Three qubits on a triangle with ZZ coupling, and two modes with transverse and rotating-wave coupling

With Pauli matrices X, Y, Z and untruncated oscillators a and b, in units of a's quantum,
H = 1.5(Z₁ + Z₂ + Z₃) + Z₁Z₂ + Z₁Z₃ + Z₂Z₃ + a†a + b†b + 0.5(X₁ + X₂ + X₃)(a + a†) + [(0.3(X₁ − X₃) − 0.3i(Y₁ − Y₃))b† + h.c.].
Bound the ground energy E from below, by sums of squares and by constraints on the ground state's moments.

Bounds are rounded outwards (lower ones down, upper ones up). Gaps and percentages come from the printed numbers, unless stated otherwise.

H is real and commutes with Z₁Z₂Z₃(−1)^(a†a + b†b) and the relabelling (3 → 1, 1 → 3, b → −b). A Ritz state with up to 16 quanta gives E ≤ −3.55456044, which is S ≈ 1.05 below the uncoupled level at −2.500. Dropping the squares A†A with A = 0.5(X₁ + X₂ + X₃) + a and A†A with A = 0.3(X₁ − X₃) − 0.3i(Y₁ − Y₃) + b leaves −1.11 + 1.32(Z₁ + Z₃) + 1.5Z₂ − 0.5(X₁X₂ + X₂X₃) + Z₁Z₂ + Z₁Z₃ + Z₂Z₃ − 0.32X₁X₃ + 0.18Y₁Y₃, so E ≥ −4.3225, a gap of 0.73 S.

Any other squares A†A may be dropped too, if what remains acts on the qubits alone. Letting A combine a, a†, b, b† and qubit operators of the same symmetry gives −3.7380, closing 76% of that gap. Further terms in A, the best pair first, with the runners-up in brackets:
Z₁Z₂Z₃a and Z₁Z₂Z₃a†: −3.6356, 89% closed (in their place, the pair with Y₁Z₂Y₃a would reach about −3.6402 and that with Y₁Y₃a −3.6720).
Y₁Z₂Y₃b and Y₁Z₂Y₃b†: −3.6307, 90% closed (in their place, the pair with Z₁Z₂Z₃b would reach about −3.6318 and that with Y₁Y₃b −3.6321).
Y₁Y₃a and Y₁Y₃a†: −3.6274, 91% closed (in their place, the pair with X₁Z₂X₃a would reach about −3.6274 and that with Z₂b −3.6299).
(X₁X₂Z₃a − Z₁X₂X₃a) and (X₁X₂Z₃a† − Z₁X₂X₃a†): −3.6198, 92% closed (in their place, the pair with (i(X₁Y₂Z₃a − Z₁Y₂X₃a)) would reach about −3.6198 and that with (i(Y₁X₂a − X₂Y₃a)) −3.6199).
Z₁Z₃b and Z₁Z₃b†: −3.6153, 92% closed (in their place, the pair with Y₁Y₃b would reach about −3.6153 and that with X₁Z₂X₃b −3.6156).

Pruned and rounded, such a certificate is H = R + Σ Qᵢⱼvᵢ†vⱼ, with Q positive semidefinite and given by its lower triangle:
v = (X₁ + X₃, X₂, X₁Y₂Y₃ + Y₁Y₂X₃, Y₁X₂Y₃, iY₁Y₂Y₃, i(Y₁Z₂Z₃ + Z₁Z₂Y₃), iZ₁Y₂Z₃, a, Z₁Z₂Z₃a, Z₁Z₂Z₃a†),
Q = [0.01; 0.012, 0.018; 0.022, 0.031, 0.062; 0.027, 0.037, 0.072, 0.09; −0.024, −0.032, −0.063, −0.076, 0.126; 0.026, 0.035, 0.068, 0.083, 0.031, 0.261; 0.034, 0.046, 0.09, 0.109, −0.012, 0.249, 0.255; 0, 0, 0, 0, 0, 0, 0, 0.002; 0.031, 0.043, 0.083, 0.101, 0.12, 0.462, 0.421, 0, 0.861; 0.031, 0.043, 0.083, 0.101, −0.12, 0.038, 0.079, 0, 0, 0.137].
v = (X₁ − X₃, i(Y₁ − Y₃), b),
Q = [0.092; −0.09, 0.092; 0.3, −0.3, 1].
Expanding reproduces H's terms with oscillators, for example:
X₁a: 0.462 + 0.038 = 0.5
X₂a: 0.421 + 0.079 = 0.5
X₁b: 0.3
iY₁b: 0.3
a†a: 0.002 + 0.861 + 0.137 = 1
b†b: 1
X₁X₂X₃a: −0.12 + 0.12 = 0
iX₁X₂Y₃a: 0.083 − 0.083 = 0
iX₁Y₂X₃a: 0.101 − 0.101 = 0
iY₁Z₂Z₃a: −0.031 + 0.031 = 0
What remains is R = −1.66 + 1.194(Z₁ + Z₃) + 1.348Z₂ − 0.46(X₁X₂ + X₂X₃) − 0.044(Y₁Y₂ + Y₂Y₃) + 0.856(Z₁Z₂ + Z₂Z₃) − 0.382X₁X₃ + 0.11Y₁Y₃ + 0.876Z₁Z₃ − 0.136(X₁X₂Z₃ + Z₁X₂X₃) − 0.218X₁Z₂X₃ − 0.186(Y₁Y₂Z₃ + Z₁Y₂Y₃) − 0.168Y₁Z₂Y₃ + 0.196Z₁Z₂Z₃, whose lowest eigenvalue gives E ≥ −3.808. This short version closes 67% of the first gap.

Allowing every A that is linear in the oscillators is the same as minimizing ⟨H⟩ over moments of degree 2 with all ⟨A†A⟩ ≥ 0, and gives −3.6027. An eigenstate also has ⟨[H, O]⟩ = 0, which that optimum violates. Of the most violated cases, these four gain most, with shares from unrounded bounds:
[H, Z₁X₂a] = −0.5Z₁ − 0.5iY₁X₂ − 0.5Z₁X₂X₃ + 2iY₂a − Z₁X₂a + 3iZ₁Y₂a + 2iZ₁Y₂Z₃a − i(Y₁X₂a² + Y₁X₂a†a) − 0.6(X₁X₂ab − X₁X₂b†a) − 0.6i(Y₁X₂ab + Y₁X₂b†a) has the mean −0.18. Imposed alone, it closes 32% of what is left.
[H, X₁Z₃a] = −0.5Z₃ − 0.5iX₁Y₃ − 0.5X₁X₂Z₃ + 2iY₁a − X₁Z₃a + 3iY₁Z₃a + 2iY₁Z₂Z₃a − i(X₁Y₃a² + X₁Y₃a†a) + 0.6(X₁X₃ab − X₁X₃b†a + Z₁Z₃ab − Z₁Z₃b†a) + 0.6i(X₁Y₃ab + X₁Y₃b†a) has the mean −0.18. Imposed alone, it closes 26% of what is left.
[H, X₁Z₂a] = −0.5Z₂ − 0.5iX₁Y₂ − 0.5X₁Z₂X₃ + 2iY₁a − X₁Z₂a + 3iY₁Z₂a + 2iY₁Z₂Z₃a − i(X₁Y₂a² + X₁Y₂a†a) + 0.6(Z₁Z₂ab − Z₁Z₂b†a) has the mean −0.18. Imposed alone, it closes 26% of what is left.
[H, X₁Y₂Y₃a] = −0.5Y₂Y₃ + 0.5i(X₁Y₂Z₃ + X₁Z₂Y₃) − 3i(X₁X₂Y₃a + X₁Y₂X₃a − Y₁Y₂Y₃a) − X₁Y₂Y₃a + i(X₁Y₂Z₃a² + X₁Y₂Z₃a†a + X₁Z₂Y₃a² + X₁Z₂Y₃a†a) − 0.6i(X₁Y₂Z₃ab + X₁Y₂Z₃b†a) + 0.6(Z₁Y₂Y₃ab − Z₁Y₂Y₃b†a) has the mean 0.25. Imposed alone, it closes 21% of what is left.
A ground state has ⟨O†[H, O]⟩ ≥ 0 as well, since O cannot lower its energy. The cases that limit the fourth moments are
O = a²: ⟨X₁a†²a + X₂a†²a + X₃a†²a + 2a†²a²⟩ ≤ 0.
O = ab: ⟨0.3(X₁a†b†a − X₃a†b†a) − 0.3i(Y₁a†b†a − Y₃a†b†a) + 0.5(X₁a†b†b + X₂a†b†b + X₃a†b†b) + 2a†b†ab⟩ ≤ 0.
O = b²: ⟨0.6(X₁b†²b − X₃b†²b) − 0.6i(Y₁b†²b − Y₃b†²b) + 2b†²b²⟩ ≤ 0.

In the table O runs over the products whose commutator fits the degree, and ⟨Oᵢ†[H, Oⱼ]⟩ is a positive matrix.
constraints | moments | lower bound | gap/S | time
degree 2: squares | 137 | −3.6027 | 0.046 | 50 ms
and [H, O] | 137 | −3.5623 | 0.0074 | 60 ms
and O†[H, O] | 137 | −3.5613 | 0.0064 | 0.2 s
degree 4: squares alone | 595 | −3.6027 | 0.046 | 2 s
and O†[H, O] for O = a², ab, b² | 595 | −3.5646 | 0.0096 | 1 s
and [H, O] | 595 | −3.5568 | 0.0021 | 2 s
and O†[H, O] | 595 | −3.55456083* | 3.7e-7 | 20 s
*Proved, but the solver was too inaccurate to tell whether these constraints give more.
Squares of degree 4 alone gain nothing, as their quartic terms cannot cancel. The solver's residuals are bounded with the ground state's ‖aᵏψ‖ ≤ 1.5ᵏ and ‖bᵏψ‖ ≤ 1.2ᵏ, which follow from taking those powers for O. Maximizing ⟨H⟩ under the last row's constraints gives E ≤ −3.55437 with no trial state.

With ⟨H⟩ held below the Ritz bound, the sixth row encloses these moments of the equal mixture of ground states:
moment | first row's optimum (uncertified) | proved
⟨Z₁⟩ | −0.354 | [−0.363, −0.359]
⟨Z₂⟩ | −0.372 | [−0.388, −0.381]
⟨Z₁Z₂⟩ | −0.083 | [−0.07, −0.05]
⟨Z₁Z₃⟩ | −0.088 | [−0.08, −0.06]
⟨X₁a⟩ | −1.070 | [−1.06, −1.02]
⟨X₂a⟩ | −1.062 | [−1.05, −1.01]
⟨X₁b⟩ | 0.013 | [0.013, 0.016]
⟨iY₁b⟩ | −0.034 | [−0.042, −0.039]
⟨a²⟩ | 1.601 | [1.53, 1.58]